Casimir bounds for spins 1/2 on a polyhedron of 3 triangles, 3 quadrilaterals and 1 pentagon

All 8 sites have spin s = 1/2. H = Σ J Sᵢ·Sⱼ over 13 bonds:
J = 1 on 1–2, 1–3, 1–8, 2–3, 2–5, 3–4, 3–7, 4–5, 4–7, 5–6, 6–7, 6–8, 7–8
Bound E₀, the lowest of its 256 energies, by splitting H into solvable pieces.

Bounds are rounded outwards (lower ones down, upper ones up). Gaps, the slack and its shares come from the printed numbers.

If H is a sum of pieces, E₀ is at least the sum of their lowest eigenvalues. S(A) sums the spins on the sites A, so S(A)² = Σ s(s+1) + 2Σ Sᵢ·Sⱼ. Two such spins of sizes a and b, coupled to c (written a ⊗ b → c), have S(A)·S(B) = [c(c+1) − a(a+1) − b(b+1)]/2. Images are under (1 8)(2 6)(3 7).

Minimizing each bond, E₀ ≥ −13×(1/2)×(1/2 + 1) = −9.75. That would need S₃·S(1,2,4,7) = −4×0.75 = −3, below its minimum −1.5.

A star is a site with some of its neighbours. A linear program shares the couplings among stars:
  0.5 S₃·S(1,2,4,7) ≥ −0.5×(1/2)×(2 + 1) = −0.75; likewise S₇·S(3,4,6,8)
  0.5 S₁·S(2,3,8) ≥ −0.5×(1/2)×(3/2 + 1) = −0.625; likewise S₈·S(1,6,7)
  0.5 S₂·S(1,3,5) ≥ −0.5×(1/2)×(3/2 + 1) = −0.625; likewise S₆·S(5,7,8)
  0.5 S₄·S(3,5,7) ≥ −0.5×(1/2)×(3/2 + 1) = −0.625
  0.5 S₅·S(2,4,6) ≥ −0.5×(1/2)×(3/2 + 1) = −0.625
Pairs in several pieces get their full J: 2×0.5 = 1 on 1–2, 1–3, 1–8, 2–3, 2–5, 3–4, 3–7, 4–5 (and pairs equivalent by symmetry). So E₀ ≥ −2×0.75 − 2×0.625 − 2×0.625 − 0.625 − 0.625 = −5.25. No weights do better: ⟨Sᵢ·Sⱼ⟩ = −0.25 on 1–2, 1–3, 2–5, 3–4, 3–7, 4–7, 5–6, 6–8, 7–8; −0.75 on 1–8, 2–3, 4–5, 6–7 obeys all such inequalities at this energy. But it makes S(1,2,3)² = 2.25 + 2×(−2×0.25 − 0.75) = −0.25, below its minimum 0.75.

Adding triangles:
  S₅·S(2,4,6) ≥ −(1/2)×(3/2 + 1) = −1.25
  0.5 S(1,2,3)² ≥ 0.5×(1/2)×(3/2) = 0.375; likewise S(6,7,8)²
  0.5 S(3,4,7)² ≥ 0.5×(1/2)×(3/2) = 0.375
  S₁·S₈ ≥ −(1/2)×(1/2 + 1) = −0.75
Subtract the squares' s(s+1) terms, 4.5×0.75 = 3.375. So E₀ ≥ −1.25 + 2×0.375 + 0.375 − 0.75 − 3.375 = −4.25. Bicliques such as S(1,7)·S(3,8) gain nothing.

S(A)², S(B)² and S(A)·S(B) commute, so mixed pieces are solvable too, bonded or not:
  (1/10) S(3,7)·S(2,4,6) + (1/8) S(3,7)² is least at 1 ⊗ 3/2 → 1/2: (1/10)×(−5/2) + (1/8)×2 = 0
  (1/2) S₁·S(2,3,8) + (1/12) S(2,3,8)² is least at 1/2 ⊗ 3/2 → 1: (1/2)×(−5/4) + (1/12)×(15/4) = −5/16 [2 images]
  −(1/10) S₂·S(4,6,7) + (3/40) S(4,6,7)² is least at 1/2 ⊗ 1/2 → 1: −(1/10)×(1/4) + (3/40)×(3/4) = 1/32 [2 images]
  S₅·S(2,4,6) + (7/120) S(2,4,6)² is least at 1/2 ⊗ 3/2 → 1: (−5/4) + (7/120)×(15/4) = −33/32
  −(1/6) S₁·S(6,7) + (1/24) S(6,7)² is least at 1/2 ⊗ 1 → 3/2: −(1/6)×(1/2) + (1/24)×2 = 0 [2 images]
  (1/4) S(1,2,3)² ≥ (1/4)×(1/2)×(3/2) = 3/16; likewise S(6,7,8)²
  (3/8) S(3,4,7)² ≥ (3/8)×(1/2)×(3/2) = 9/32
  −(1/6) S₄·S(2,6) + (1/24) S(2,6)² is least at 1/2 ⊗ 1 → 3/2: −(1/6)×(1/2) + (1/24)×2 = 0
Pairs in several pieces get their full J: 2×1/2 = 1 on 1–2, 1–3, 1–8; 1/6 − 1/6 = 0 on 1–6, 1–7; 1/2 + 1/6 + 3/20 + 1/10 + 1/12 = 1 on 2–3; 3/20 + 7/60 − 1/10 − 1/6 = 0 on 2–4; 7/60 + 1/12 − 2×1/10 = 0 on 2–6; 1/10 − 1/10 = 0 on 2–7; 3/4 + 3/20 + 1/10 = 1 on 3–4; 3/4 + 1/4 = 1 on 3–7 (and pairs equivalent by symmetry). Subtract the squares' s(s+1) terms, (17/4)×(3/4) = 51/16. So E₀ ≥ −2×5/16 + 2×1/32 − 33/32 + 2×3/16 + 9/32 − 51/16 = −33/8.

Any state's mean energy bounds E₀ from above. A collinear state with 3, 5, 8 down frustrates 1–2, 4–7, 6–7 and gives −10×0.25 + 3×0.25 = −1.75. In a coupled state Sᵢ acts as gᵢS(A) (projection theorem), with g = 1 at first. Joining A to B adds the energy K times the product S(A)·S(B), where K = Σ J gᵢgⱼ over the bonds between them:
  Align S(2,4) to 1: g = 1/2.
  Align S(5,7) to 1: g = 1/2.
  S₁ with S₈, 1/2 ⊗ 1/2 → 0: product (0 − 0.75 − 0.75)/2 = −0.75, K = 1, energy −0.75.
  S(2,4) with S₃, 1 ⊗ 1/2 → 1/2: product (0.75 − 2 − 0.75)/2 = −1, K = 2×1×(1/2) = 1, energy −1; g scales by (2 − 1)/0.75 = 4/3 and −1/3.
  S(5,7) with S₆, 1 ⊗ 1/2 → 1/2: product (0.75 − 2 − 0.75)/2 = −1, K = 2×1×(1/2) = 1, energy −1; g scales by (2 − 1)/0.75 = 4/3 and −1/3.
  S(2,3,4) with S(5,6,7), 1/2 ⊗ 1/2 → 0: product (0 − 0.75 − 0.75)/2 = −0.75, K = 3×1×(2/3)×(2/3) + 1×(−1/3)×(2/3) = 10/9, energy −5/6.
So E₀ ≤ −0.75 − 2×1 − 5/6 = −43/12, with S = 0.

method | certified E₀ | relative gap to −3.8242
13 bonds | ≥ −9.7500 | 155%
+ 46 stars | ≥ −5.2500 | 37%
+ 3 triangles | ≥ −4.2500 | 11%
+ 3 bicliques | ≥ −4.2500 | 11%
12 pieces as above | ≥ −4.1250 | 7.9%
best mixed pieces found (<0.1 s) | ≥ −4.0447 | 5.8%
SDP, ⟨O†O⟩ ≥ 0 for O linear in the spins (16 moments, <0.1 s) | ≥ −6.2684 | 64%
SDP, O quadratic (127 moments, <0.1 s) | ≥ −3.8483 | 0.63%
collinear | ≤ −1.7500 | 54%
coupled | ≤ −3.5833 | 6.3%
diagonalization (blocks ≤ 28, <0.1 s) | −3.8243 to −3.8242 | 0

Uncertified ⟨Sᵢ·Sⱼ⟩, averaged over images, in the ground state (coupled state in brackets): −0.029 (0.000) on 1–2, −0.082 (0.000) on 1–3, −0.695 (−0.750) on 1–8, −0.547 (−0.500) on 2–3, −0.390 (−0.417) on 2–5, −0.376 (−0.417) on 3–4, 0.112 (0.167) on 3–7, −0.394 (−0.333) on 4–5. The last split's slack, −3.8242 + 4.125 = 0.3008, divides among its pieces by how far their means in that state (from unrounded correlations) exceed their minima:
piece | mean | minimum | share with images
0.25 S(1,2,3)² | 0.2335 | 0.1875 | 31%
0.375 S(3,4,7)² | 0.364 | 9/32 | 28%
S₅·S(2,4,6) + (7/120) S(2,4,6)² | −0.976 | −33/32 | 18%
0.5 S₁·S(2,3,8) + (1/12) S(2,3,8)² | −0.294 | −0.3125 | 12%
−0.1 S₂·S(4,6,7) + 0.075 S(4,6,7)² | 0.0415 | 1/32 | 7%
−(1/6) S₁·S(6,7) + (1/24) S(6,7)² | 0.0044 | 0 | 3%
0.1 S(3,7)·S(2,4,6) + 0.125 S(3,7)² | 0.0025 | 0 | 1%
−(1/6) S₄·S(2,6) + (1/24) S(2,6)² | 0.0014 | 0 | <0.5%

Diagonalization finds S = 0 for the ground state. It puts other total spins, led by 1, above −3.3722, so at least 0.452 higher.